Bounding an observable with 2-RDM conditions: 5 electrons in 5 orbitals of the radical CN1[CH]C1F with its C4–F bond stretched to 2.40 Å

The radical C₃H₅FN (SMILES CN1[CH]C1F, with its heavy atoms numbered from the left), with its C4–F bond stretched from 1.38 to 2.40 Å. Bond lengths in Å: C1–N 1.44; N–C3 1.38; C1–H7 1.09. We keep 5 electrons in 5 localized ROHF/6-31G orbitals of the doublet, and freeze the other 34. Filled in the mean field: 1 = σ(C1–N), 2 = σ(C1–H7). Half filled: 3 = π*(N–C3). Empty: 4 = σ*(C1–N), 5 = σ*(C1–H7).

H = Σ h_pq E_pq + ½ Σ (pq|rs)(E_pq E_rs − δ_qr E_ps), where E_pq = a_p†a_q + b_p†b_q, and a and b annihilate up and down electrons. Our bounds are for this finite model, defined by these rounded integrals, with h_pq = h_qp, (pq|rs) = (qp|rs) = (rs|pq) and all others zero. Repulsion integrals under 4 were replaced by their mean field. All energies are in millihartree.
h11 = −2717, h22 = −2338, h33 = −1395, h44 = −1736, h55 = −1459, h12 = −122, h13 = −76, h14 = −17, h15 = −33, h23 = −2, h24 = −80, h25 = −183, h34 = −82, h45 = −34
(11|11) = 730, (11|22) = 384, (11|33) = 312, (11|44) = 654, (11|55) = 384, (22|22) = 689, (22|33) = 183, (22|44) = 444, (22|55) = 636, (33|33) = 521, (33|44) = 284, (33|55) = 183, (44|44) = 657, (44|55) = 443, (55|55) = 635
(12|12) = 12, (13|13) = 16, (14|14) = 158, (15|15) = 12, (24|24) = 26, (25|25) = 159, (34|34) = 11, (45|45) = 24
(11|12) = 12, (11|13) = 48, (11|14) = −80, (11|24) = 34, (11|25) = 86, (11|34) = 15, (11|45) = 12, (22|12) = 17, (22|13) = 28, (22|14) = 82, (22|15) = 20, (22|24) = 11, (22|34) = 29, (22|45) = 15, (33|13) = −29, (33|14) = −50, (33|24) = 10, (33|25) = 22, (33|34) = −28, (33|35) = −4, (44|12) = 12, (44|13) = 46, (44|14) = −18, (44|24) = 25, (44|25) = 108, (44|34) = 24, (44|45) = 6, (55|12) = 11, (55|13) = 29, (55|14) = 83, (55|15) = 15, (55|24) = 6, (55|25) = −18, (55|34) = 29, (55|45) = 9
(12|14) = 8, (12|15) = 11, (12|24) = 16, (12|25) = 7, (12|45) = 14, (13|14) = 5, (13|25) = 10, (14|24) = −4, (14|25) = 35, (14|34) = 22, (14|45) = −5, (15|24) = 14, (15|45) = 16, (24|25) = 7, (24|45) = 21, (25|34) = 10, (25|45) = −6

We want two-sided bounds on A = m2n5, a charge correlation of σ(C1–H7) and σ*(C1–H7), in the lowest doublet. Which conditions matter for it? The variational 2-RDM (two-electron reduced density matrix) lower bound, or bootstrap, is a semidefinite program. Its unknowns are the one- and two-body moments (expectation values), and it minimizes ⟨H⟩ under conditions that the true state meets. The moments that it finds, the minimizer, need not be those of any state. They can be taken real, and averaged over spin rotations. For an open shell, averaging over rotations makes the program smaller but the bound weaker. We start with the sum rules ⟨N⟩ = 5, ⟨E_pq N⟩ = 5⟨E_pq⟩ and ⟨S²⟩ = ¾, and with ⟨O†O⟩ ≥ 0 for every O that removes two electrons (the P condition), adds two (Q) or moves one (G). To bound A, we minimize ⟨A⟩ or ⟨−A⟩ instead, with the ceiling ⟨H⟩ ≤ −7629.50, which is just above the energy of the trial state. At each step we try further conditions, going on to larger ones, up to a limit, if none gains much. We shortlist them by their results, and from that list keep the cheapest that narrows the range at least nine tenths as much as the best. Tables also give the gain in the energy bound.

For orbital 1, say, α1 = a1†a1, β1 = b1†b1, α1′ = 1 − α1, n1 = E11, m1 = 2 − n1, q1 = n1 − 1, S1 is its spin, and z1, s1 and d1 project on zero, single and double occupation. A configuration lists the number of electrons in each orbital. We compare with a trial state, here the lowest doublet eigenvector, at −7629.512. Its main configurations, with their weights rounded down, are 22100 98.4%, 20102 0.83%, 02120 0.58%, 11111 0.07%, 12020 0.02%. Numbers are computed in floating point unless they are called proved. Proved bounds are rounded outwards. Unproved energies and gains can be off by 1 in their last digit, as we round them so that they add up. Working uses the printed numbers, an expectation value given without working uses the unrounded moments, and a 0 may be a small number rounded.

The trial state has ⟨A⟩ = 0.0347. Adding λA to H, made Hermitian, would change its energy by λ⟨A⟩ − ½χλ² to second order, with χ = 0.156 per hartree. So actual states with a small extra energy g can shift ⟨A⟩ by about √(2χg). P, Q and G bound the energy by −7630.857, which is g = 1.357 below the ceiling, and that suggests a range of ±0.0206. Diagonalizing H + λA for all λ shows that actual doublet states within that g shift it by −0.0175 and +0.0237 at most.

Step 1. The range is 0.0190 to 0.0610, a width of 0.0420. We always look at the end that is further from the trial state's value. Here that is the upper end, the minimizer of ⟨−A⟩. We show a few of the moments, rounded, in units of 10⁻⁵. We mostly pick ones that differ a lot from the trial state's, or that A or a test below depends on.
moment | meaning | trial state | minimizer
d4 | σ*(C1–N) doubly occupied | 635 | 728
m2 | holes in σ(C1–H7) | 1814 | 3097
n5 | electrons in σ*(C1–H7) | 1786 | 3093
m2n4 | holes in σ(C1–H7) times electrons in σ*(C1–N) | 177 | 748
m2n5 | holes in σ(C1–H7) times electrons in σ*(C1–H7) | 3468 | 6105
E52² | a pair from σ(C1–H7) to σ*(C1–H7) | −18261 | −24089
E12E54 | electrons from σ(C1–H7) to σ(C1–N) and from σ*(C1–N) to σ*(C1–H7) | −889 | −1533
Against the trial state, the minimizer changes the terms of H that move no electrons by +12.18. Among the others, it saves most on moving a pair from σ(C1–H7) to σ*(C1–H7) (−9.27).

To find the numbered tests, we scan thousands of simple inequalities at the minimizer, and pick a few that it breaks, favouring short ones with a large estimated gain.

(1) An odd number of electrons in σ(C1–H7), σ*(C1–N) and σ*(C1–H7) leaves a net spin. With Y = m2 − n4 − n5 + 1 and T = S2 + S4 + S5, Y + 2Tz is odd, so its square is at least 1, and averaging over rotations gives 3Y² + 4T² ≥ 3.
⟨Y²⟩ = ⟨1 + 3 m2 − n4 − n5 + 2 z2 + 2 d4 + 2 d5 − 2 m2n4 − 2 m2n5 + 2 n4n5⟩ = 100000 + 3(3097) − 1473 − 3093 + 2(1521) + 2(728) + 2(1506) − 2(748) − 2(6105) + 2(527) = 99583
⟨T²⟩ = ⟨¾ s2 + ¾ s4 + ¾ s5 + 2 S2·S4 + 2 S2·S5 + 2 S4·S5⟩ = ¾(55) + ¾(17) + ¾(81) + 2(14) + 2(−40) + 2(−20) = 22.75
⟨3Y² + 4T² − 3⟩ = 3(99583) + 4(22.75) − 300000 = −1160, which is impossible. The trial state gives 7.8.

Erdahl's T2 condition is ⟨O†O + OO†⟩ ≥ 0 for any sum O of products of a creator followed by two annihilators. The three-body terms cancel.
(2) This tests the amplitude for moving two electrons from σ(C1–H7) and σ*(C1–N) to σ(C1–N) and σ*(C1–H7) with the T2 operators u = b4†a1a4 and v = b5†a2a4, writing (u,v) for ⟨u†v + vu†⟩.
(u,u) = ⟨α1α4β4′ + α1′α4′β4⟩ = ⟨½ n4 − d4 + ⅔ S1·S4⟩ = ½(1473) − 728 + ⅔(−17) ≈ −2.8, which is already impossible
(v,v) = ⟨α2α4β5′ + α2′α4′β5⟩ = ⟨½ n4 − ¼ m2n4 + ¼ m2n5 − ¼ n4n5 + ⅓ S2·S4 + ⅓ S2·S5 + ⅓ S4·S5⟩ = ½(1473) − ¼(748) + ¼(6105) − ¼(527) + ⅓(14) + ⅓(−40) + ⅓(−20) ≈ 1929
(u,v) = ⟨−a1†b5†b4a2⟩ = ⟨−⅓ E12E54 − ⅙ E52E14⟩ = −⅓(−1533) − ⅙(959) ≈ 351
For O = 8u − v, (O,O) = 64(−2.8) + 1929 − 16(351) ≈ −3866, which is impossible. The trial state gives 361.

(3) The spin of σ*(C1–N) can't pair fully with σ(C1–N) and σ*(C1–H7) at once. They have spin j ≤ 1, and its product with a spin ½ is at least −(j + 1)/2. So S4·(S1 + S5) ≥ −s4.
⟨s4 + S1·S4 + S4·S5⟩ = 17 + (−17) + (−20) = −20, which is impossible. The trial state gives 10.6.

T1 is like T2, but for products of three annihilators. Braces limit O to some orbitals. Three sets in braces give the orbitals for each of O's three factors. Doublet or quartet limits O to that spin. We can ask that a few orbitals have a positive reduced density matrix, with only the electron numbers and spins that the other orbitals can complete. Its higher moments are new unknowns, shared with any other condition on those orbitals. The Brillouin conditions are ⟨[H, E_pq]⟩ = 0, which holds in any eigenstate.
A condition's cost is its number of Lagrange multipliers: one for an equation or inequality, and r(r + 1)/2 for each spin block with r rows, which makes 1000 for P, Q and G.
To search for good orbitals for a type of condition, we estimate the gains of many choices for the end that we look at, solve with up to three of the most promising, and list the best for that end. Other candidates may just take the orbitals of a numbered test. In all we solve with 17 conditions, and list 10. From a long list like this one we also drop some at random, but never the best of all for that end.
condition | cost | energy gain | least ⟨A⟩ | greatest ⟨A⟩ | width
(3) alone | 1 | 0.032 | 0.0192 | 0.0608 | 0.0416
(1) alone | 1 | 0.060 | 0.0193 | 0.0604 | 0.0411
(2) with any coefficients | 3 | 0.242 | 0.0199 | 0.0579 | 0.0380
Brillouin conditions | 10 | 0.000 | 0.0190 | 0.0610 | 0.0420
(1) for every choice of orbitals | 10 | 0.062 | 0.0193 | 0.0603 | 0.0410
density matrix of {3,4} | 15 | 0.062 | 0.0193 | 0.0604 | 0.0411
(3) for every choice of orbitals | 30 | 0.045 | 0.0193 | 0.0607 | 0.0414
T1 on {2,4,5} | 37 | 0.198 | 0.0198 | 0.0585 | 0.0387
T2 on {4,5}†{4}{1,2} | 46 | 0.295 | 0.0202 | 0.0574 | 0.0372
quartet T1 | 55 | 0.131 | 0.0196 | 0.0595 | 0.0399
The Brillouin conditions close 0% of the energy gap, and 0% of the range. We keep T2 on {4,5}†{4}{1,2}.

Step 2. We look at the upper end, the minimizer of ⟨−A⟩.
moment | meaning | trial state | minimizer
m1q3 | holes in σ(C1–N) times excess electrons in π*(N–C3) | −12 | 197
m2n5 | holes in σ(C1–H7) times electrons in σ*(C1–H7) | 3468 | 5740
S2·S3 | spin correlation of σ(C1–H7) and π*(N–C3) | 0 | 417
S3·S4 | spin correlation of π*(N–C3) and σ*(C1–N) | 0 | 271
E52² | a pair from σ(C1–H7) to σ*(C1–H7) | −18261 | −23397

(4) An orbital that is empty or doubly occupied acts as a spin ½ (Anderson's pseudospin), which adding a pair flips. W = ¼[(n1 − 1)(n3 − 1) + (E13² + E31²)] is a product of the pseudospins of σ(C1–N) and π*(N–C3). It is ¼ or −¾ if neither is singly occupied, and otherwise 0. So W ≥ −¾(1 − s3).
⟨¾(1 − s3) + W⟩ = ⟨¾ + ¼ q3 − ¾ s3 − ¼ m1q3 + ½ E31²⟩ = 75000 + ¼(−99) − ¾(99888) − ¼(197) + ½(−95) = −37.5, which is impossible. The trial state gives 25.9.

(5) The spin of π*(N–C3) can couple to σ*(C1–N) only while that holds one electron, and S3·S4 is −¾ in a singlet and ¼ in a triplet. So S3·S4 ≤ ¼ s4.
⟨¼ s4 − S3·S4⟩ = ¼(128) − 271 = −239, which is impossible. The trial state gives 23.1.

We solve with 15 conditions, and list 8.
condition | cost | energy gain | least ⟨A⟩ | greatest ⟨A⟩ | width
(5) alone | 1 | 0.012 | 0.0203 | 0.0572 | 0.0369
(4) alone | 1 | 0.012 | 0.0203 | 0.0572 | 0.0369
Brillouin conditions | 10 | 0.034 | 0.0204 | 0.0571 | 0.0367
(4) for every choice of orbitals | 20 | 0.012 | 0.0203 | 0.0572 | 0.0369
T2 on {1,4}†{2,5}{2,5} | 39 | 0.167 | 0.0210 | 0.0550 | 0.0340
quartet T2 on {1,2,5} | 45 | 0.171 | 0.0212 | 0.0553 | 0.0341
density matrix of {2,4,5} | 103 | 0.309 | 0.0221 | 0.0535 | 0.0314
doublet T1 on {2,5}{4,5}{1,2,4} | 120 | 0.532 | 0.0236 | 0.0497 | 0.0261
We keep doublet T1 on {2,5}{4,5}{1,2,4}.

Step 3. We look at the upper end, the minimizer of ⟨−A⟩. The unit is now 10⁻⁴.
moment | meaning | trial state | minimizer
d4 | σ*(C1–N) doubly occupied | 63 | 65
m2n5 | holes in σ(C1–H7) times electrons in σ*(C1–H7) | 347 | 497
S2·S3 | spin correlation of σ(C1–H7) and π*(N–C3) | 0 | 52
S3·S4 | spin correlation of π*(N–C3) and σ*(C1–N) | 0 | −49
E52² | a pair from σ(C1–H7) to σ*(C1–H7) | −1826 | −2178

(6) W = 2 S4·S5 + S3·S4 vanishes unless σ*(C1–N) has an unpaired electron. If only orbital 5 has one too, W ≥ −3/2, and if only 3 has, W ≥ −¾. If both have, W is ¾ in the quartet and −¾ ± ½√3 in the doublets. So, rounding down, W ≥ −(13/8) s4.
⟨(13/8) s4 + 2 S4·S5 + S3·S4⟩ = (13/8)(10) + 2(−7) + (−49) ≈ −47, which is impossible. The trial state gives 4.8.

(7) While π*(N–C3) holds one electron, the other orbitals have spin 0 or 1, to make ½ in all. Then S3·S = ½(S² + S3² − (S − S3)²) is ¾ or −¼. So S3·S ≤ ¾ s3.
⟨S3·S⟩ = ⟨¾ s3 + S1·S3 + S2·S3 + S3·S4 + S3·S5⟩ = ¾(9981) + (−32) + 52 + (−49) + 35 ≈ 7492
⟨¾ s3 − S3·S⟩ = ¾(9981) − 7492 = −6.25, which is impossible. The trial state gives 0.

T2′ extends T2 by letting each of its two squares add its own single annihilators, on any of the same orbitals, to O.
We solve with 21 conditions, and list 10.
condition | cost | energy gain | least ⟨A⟩ | greatest ⟨A⟩ | width
(6) alone | 1 | 0.020 | 0.0237 | 0.0493 | 0.0256
(7) alone | 1 | 0.073 | 0.0244 | 0.0487 | 0.0243
(7) for every choice of orbitals | 5 | 0.073 | 0.0244 | 0.0487 | 0.0243
Brillouin conditions | 10 | 0.024 | 0.0238 | 0.0494 | 0.0256
quartet T1 | 55 | 0.079 | 0.0243 | 0.0483 | 0.0240
density matrix of {1,3,4} | 103 | 0.152 | 0.0252 | 0.0473 | 0.0221
density matrix of {3,4,5} | 103 | 0.100 | 0.0245 | 0.0481 | 0.0236
quartet T2 on {2,4,5}†{1,4,5}{2,4,5} | 171 | 0.111 | 0.0248 | 0.0480 | 0.0232
T1 on {1,2,3,4} | 220 | 0.215 | 0.0259 | 0.0460 | 0.0201
T2′ on {1,3,4}†{1,3}{3,4} | 423 | 0.107 | 0.0247 | 0.0480 | 0.0233
We keep T1 on {1,2,3,4}.

Step 4. We look at the upper end, the minimizer of ⟨−A⟩.
moment | meaning | trial state | minimizer
z2 | σ(C1–H7) empty | 86 | 114
m2n5 | holes in σ(C1–H7) times electrons in σ*(C1–H7) | 347 | 460
S2·S3 | spin correlation of σ(C1–H7) and π*(N–C3) | 0 | 49
S3·S5 | spin correlation of π*(N–C3) and σ*(C1–H7) | 0 | −43
E52² | a pair from σ(C1–H7) to σ*(C1–H7) | −1826 | −2095

(8) An odd number of electrons in π*(N–C3) leaves a net spin. With Y = q3 and T = 2 S2 − S3, Y + 2Tz is odd, so 3Y² + 4T² ≥ 3.
⟨Y²⟩ = ⟨1 − s3⟩ = 10000 − 9993 = 7
⟨T²⟩ = ⟨3 s2 + ¾ s3 − 4 S2·S3⟩ = 3(12) + ¾(9993) − 4(49) ≈ 7335
⟨3Y² + 4T² − 3⟩ = 3(7) + 4(7335) − 30000 = −639, which is impossible. The trial state gives 124.

A triangle inequality says that the probabilities of an occupation pattern on three spin orbitals and of its opposite have a nonnegative sum.
We solve with 21 conditions, and list 10.
condition | cost | energy gain | least ⟨A⟩ | greatest ⟨A⟩ | width
Brillouin conditions | 10 | 0.012 | 0.0261 | 0.0458 | 0.0197
density matrix of {2,3} | 15 | 0.002 | 0.0259 | 0.0459 | 0.0200
T1 on {2,3,4,5} | 220 | 0.026 | 0.0262 | 0.0454 | 0.0192
all triangle inequalities | 240 | 0.002 | 0.0259 | 0.0459 | 0.0200
T2′ on {4,5}†{1,2}{1,4} | 274 | 0.033 | 0.0264 | 0.0454 | 0.0190
T2′ on {2,3,5} | 606 | 0.011 | 0.0261 | 0.0458 | 0.0197
T2 on {2,3,4,5}†{1,4}{2,5} | 664 | 0.075 | 0.0270 | 0.0445 | 0.0175
quartet T2 on {1,2,4,5}†{1,3,4,5}{2,3,4,5} | 820 | 0.151 | 0.0282 | 0.0425 | 0.0143
all of T1 | 875 | 0.178 | 0.0287 | 0.0418 | 0.0131
T2′ on {1,2,4}†{4,5}{1,2,3,4} | 1771 | 0.108 | 0.0274 | 0.0436 | 0.0162
We keep all of T1.

For comparison, we add whole conditions to P, Q and G in place of ours.
condition | cost | energy gap | width | width with the Brillouin conditions too
all of T1 | 875 | 0.125 | 0.0131 | 0.0131
all of T2′ | 10455 | 0.010 | 0.0052 | 0.0052

For the member of the multiplet with Sz = S, which S₊ annihilates, instead of the average over rotations, P, Q and G alone would cost 2795 and leave an energy gap of 1.004.

For the conditions that we kept, the Lagrange multipliers write A and −A as constants plus terms with nonnegative expectation values (sum-of-squares certificates, too long to print). Rounding them and the trial state, checking in exact arithmetic and rounding the result outwards proves 0.0286 ≤ ⟨A⟩ ≤ 0.0418.